Four strictly correlated electrons in a row of two model atoms

On a continuous line, the density ρ is a sum of normalized peaks, with weights 2.25 for exp(−|x|) and 1.75 for exp(−|x − 3|). Pairs at distance d repel with w = exp(−d/2). V is the least mean repulsion of any plan, a joint distribution of the four positions with density ρ.

Bounds on the repulsion are rounded outwards (lower ones down, upper ones up), but the terms of a sum to the nearest. Gaps come from the printed numbers.

Let N(x) be the mean number to the left of x. For falling, convex w, Seidl's plan is optimal (Colombo, De Pascale and Di Marino): draw t uniformly from (0, 1), and put the electrons where N(x) = t, t + 1, t + 2 and t + 3. It keeps the count in every interval as steady as whole numbers allow. Here the electrons' territories meet at x = −0.16, 1.09 and 2.92.

To bound its energy, cut t into K equal slices. Since w is convex, a pair's mean repulsion in a slice is at least w at its mean distance (Jensen), and at most the chord of w there, drawn across all distances that the positions' ranges allow (w at the least, if they are unbounded). For K = 5, with the chords from unrounded positions:
t | ranges of the positions | mean positions | repulsion ≥ | ≤
0 to 0.2 | −∞ to −1.77, −0.16 to 0.03, 1.09 to 1.51, 2.92 to 3.15 | −2.7652, −0.0618, 1.2954, 3.0354 | 0.2588 + 0.1313 + 0.0550 + 0.5073 + 0.2125 + 0.4190 ≥ 1.583 | 1.935
0.2 to 0.4 | −1.77 to −1.07, 0.03 to 0.22, 1.51 to 1.96, 3.15 to 3.44 | −1.3789, 0.1201, 1.7374, 3.2886 | 0.4726 + 0.2105 + 0.0969 + 0.4455 + 0.2051 + 0.4604 ≥ 1.891 | 1.929
0.4 to 0.6 | −1.07 to −0.67, 0.22 to 0.45, 1.96 to 2.35, 3.44 to 3.84 | −0.856, 0.330, 2.161, 3.628 | 0.5527 + 0.2212 + 0.1062 + 0.4003 + 0.1922 + 0.4802 ≥ 1.952 | 1.984
0.6 to 0.8 | −0.67 to −0.38, 0.45 to 0.73, 2.35 to 2.67, 3.84 to 4.54 | −0.516, 0.586, 2.516, 4.152 | 0.5764 + 0.2196 + 0.0969 + 0.3810 + 0.1681 + 0.4413 ≥ 1.883 | 1.918
0.8 to 1 | −0.38 to −0.16, 0.73 to 1.09, 2.67 to 2.92, 4.54 to ∞ | −0.263, 0.904, 2.800, 5.538 | 0.5579 + 0.2162 + 0.0550 + 0.3875 + 0.0986 + 0.2544 ≥ 1.569 | 1.894

Averaging over the slices, with the last upper bound standing for V in gap/V:
K | V ≥ | V ≤ | gap/V | time
1 | 1.73 | 3.72 | 111% | 0.01 s
2 | 1.74 | 2.42 | 38% | 0.01 s
5 | 1.7756 | 1.9320 | 8.7% | 0.02 s
20 | 1.7890 | 1.8073 | 1.0% | 0.07 s
100 | 1.79129 | 1.79287 | 0.088% | 0.4 s
500 | 1.791517 | 1.791657 | 0.0078% | 2 s

The dual certificate is the Kantorovich potential u, whose slope at x is the leftward force from the other electrons when one is at x. With u(−∞) = 0, uncertified and from unrounded positions:
x | ρ | N(x) | the others | u′ | u
−4 | 0.021 | 0.021 | −0.1, 1.1, 2.9 | 0.13 | 0.26
−3 | 0.058 | 0.058 | −0.1, 1.2, 3.0 | 0.20 | 0.42
−2 | 0.16 | 0.158 | 0.0, 1.4, 3.1 | 0.31 | 0.67
−1 | 0.43 | 0.430 | 0.3, 2.0, 3.5 | 0.43 | 1.05
0 | 1.2 | 1.169 | −1.9, 1.4, 3.1 | 0.16 | 1.45
1 | 0.53 | 1.955 | −0.2, 2.9, 6.0 | −0.04 | 1.47
2 | 0.47 | 2.420 | −1.0, 0.2, 3.5 | −0.08 | 1.37
3 | 0.93 | 3.069 | −2.8, −0.1, 1.2 | −0.34 | 1.25
4 | 0.34 | 3.658 | −0.6, 0.5, 2.4 | −0.37 | 0.87
5 | 0.13 | 3.874 | −0.3, 0.9, 2.8 | −0.26 | 0.56
6 | 0.046 | 3.954 | −0.2, 1.0, 2.9 | −0.17 | 0.34
7 | 0.017 | 3.983 | −0.2, 1.1, 2.9 | −0.10 | 0.21

Moving the peaks, with their shapes fixed (K = 200):
centres | V ≥ | V ≤
0, 1.5 | 2.41037 | 2.41103
0, 2.25 | 2.09341 | 2.09401
0, 4.5 | 1.33653 | 1.33702
0, 6 | 1.07736 | 1.07782